Bose–Bose mixture on the two-leg ladder at filling 1 + 1

Each site of the infinite two-leg ladder holds any number of bosons a and b, with n = n_a + n_b. A site has 2 leg bonds and 1 rung bond.
H = −Σ_leg K_ij − ½ Σ_rung K_ij + Σ u_i, with K_ij = a_i†a_j + b_i†b_j + h.c. and u = 5n_a(n_a − 1) + 5n_b(n_b − 1) + 5n_a n_b.
Bound e, the lowest energy per site at mean density ⟨n_a⟩ = 1 and ⟨n_b⟩ = 1.

Bounds and percentage ranges are rounded outwards (lower ends down, upper ends up). Gaps and other percentages come from the printed numbers.

Anderson's bound writes H as a sum of overlapping cluster Hamiltonians h, each at least its lowest level. A chemical potential handles the density: replacing u by v = u − 6n shifts e by −12. Each h conserves N = Σ n, so small N can be diagonalized (levels at or near the minimum are rounded down, to certified floors). For the tail of large N, h is bounded by a sum of one-site floors, since ±K_ij ≤ n_i + n_j, and minimizing over the composition gives u ≥ (15/4)n² − 5n.
A leg bond has h = −K₁₂ + 0.4(v₁ + v₂). On |ab, ab⟩, |a², b²⟩, |ab², a⟩, |a²b, b⟩, |a²b², 0⟩ (symmetrized) it is [−5.6, 0, −2, −2, 0; 0, −1.6, −√2, −√2, 0; −2, −√2, −1.6, 0, −√2; −2, −√2, 0, −1.6, −√2; 0, 0, −√2, −√2, 6.4]. For N = 0…5 the lowest levels, with their (N_a, N_b), are 0, −3.4 (1, 0), −6.036 (1, 1), −7.121 (2, 1), −7.2999 (2, 2), −5.21 (3, 2). For whole n the floor is 1.5n² − 5.4n ≥ 3n − 11.7 on each end, so h ≥ 3N − 23.4, which is at least −5.4 from N = 6 on.
A rung bond has 1/2 times the h of a leg bond.
So e ≥ 12 − 7.2999 + 1/2 × (−3.65) ≥ 2.875.

For the star of bonds around a site, let h be 0.69u − 6.11n at the centre, plus the mean of 0.29u − 2.2n − K over its 2 leg neighbours, plus 0.02u − 0.03n − 0.25K for its rung neighbour. For N = 0…11 the lowest levels, with their (N_a, N_b), are 0, −6.218 (1, 0), −9.321 (1, 1), −10.689 (2, 1), −11.845 (2, 2), −12.471 (3, 2), −12.885 (3, 3), −12.986 (4, 3), −13.0033 (4, 4), −12.84 (5, 4), −12.598 (5, 5), −12.195 (6, 5), and none is below −11.719 from there to N = 16. For whole n the floor is 2.5875n² − 10.81n ≥ n − 13.27 on the centre, 0.54375n² − 2.325n ≥ n − 5.08125 on each of 2 tips and 0.075n² − 0.38n ≥ n − 6.345 on one tip, so h ≥ N − 29.7775, which is at least −12.7775 from N = 17 on. The stars add up to H with u replaced by u − 8.34n, so e ≥ 16.68 − 13.0033 ≥ 3.676.

Trial states bound e from above. The best Gutzwiller product of one-site states that was found has probabilities P(0), P(1), … ≈ 0.004, 0.161, 0.673, 0.154, 0.008, <0.001, … with |⟨a⟩| = 0.72 and |⟨b⟩| = 0.72. From its unrounded amplitudes, on-site energy 7.054 and hopping −2.558 give e ≤ 4.496. Products of clusters of 2 sites, holding 1/2 of the leg bonds, give 4.353. A pair gas starts from n = 2 everywhere, with energy 5. Exciting a bond to the normalized first-order correction to its two sites costs Δ = 10, with matrix element τ = 2√2 and √2 on leg and rung bonds. Let ψ be the square root of a distribution that excites disjoint bonds with weight y² each, y = 0.23 and 0.11. As ψ ≥ 0 and no off-diagonal element of H is positive, other hops can be dropped, and a bond that is excited with probability w adds at most w(Δ − 2τ/y). The monomer–dimer recursion gives w ≥ 0.044892 and 0.0099058. With 1 and 1/2 bonds per site that adds at most −0.73302, so e ≤ 4.267. Matrix-product states of bond dimension 2, 4 and 8 give 4.380, 4.263 and 4.149.

In the table, a cluster's bonds first have equal weights within a class, each with its share of its ends. Then each u, n_a, n_b and bond gets its own weight. The chemical potential is optimized for every entry. Sectors up to the listed N (lower for a row's smaller clusters) are certified one by one, on symmetric states, which hold the lowest level by Perron–Frobenius. An asterisk means that the tail's floor is reached, so a higher N could do better. Gaps from the reweighted bounds to 4.149 are relative to T = 2.47, the size of the hopping energy in the matrix-product state.
clusters | sites | N ≤ | states in the largest sector | e ≥ (equal) | e ≥ (reweighted) | gap | seconds
bonds | 2, 2 | 18 | 50 | 2.875 | 2.875 | 52% | 1
pairs of adjacent bonds of one class + rung bonds | 3, 2 | 10 | 225 | 3.259 | 3.318 | 34% | 0.9
stars | 4 | 15 | 10150 | 3.594 | 3.677* | 19% | 22
4-rings | 4 | 12 | 1776 | 3.386 | 3.386 | 31% | 1

For the stars, leaving the weights of n or of u unoptimized gives 3.620 or 3.594. With all weights free, also making equivalent sites agree on every P(n) up to n = 5 adds nothing visible. Thus 3.677 ≤ e ≤ 4.149, and the Gutzwiller bound is too high by 14% to 34% of T.

With the hopping scaled by s, using reweighted pairs of adjacent bonds of one class + rung bonds:
s | e ≥ | Gutzwiller e ≤
1/4 | 4.901 | 5.001
1/2 | 4.587 | 5.001
3/4 | 4.048 | 4.968
5/4 | 2.447 | 3.761
3/2 | 1.481 | 2.899
2 | −0.618 | 0.968
As e is concave in s, the true hopping energy at s = 1 is at least (−0.618 − 4.149)/1 = −4.767 and at most (4.149 − 4.901)/0.75 < −1.002.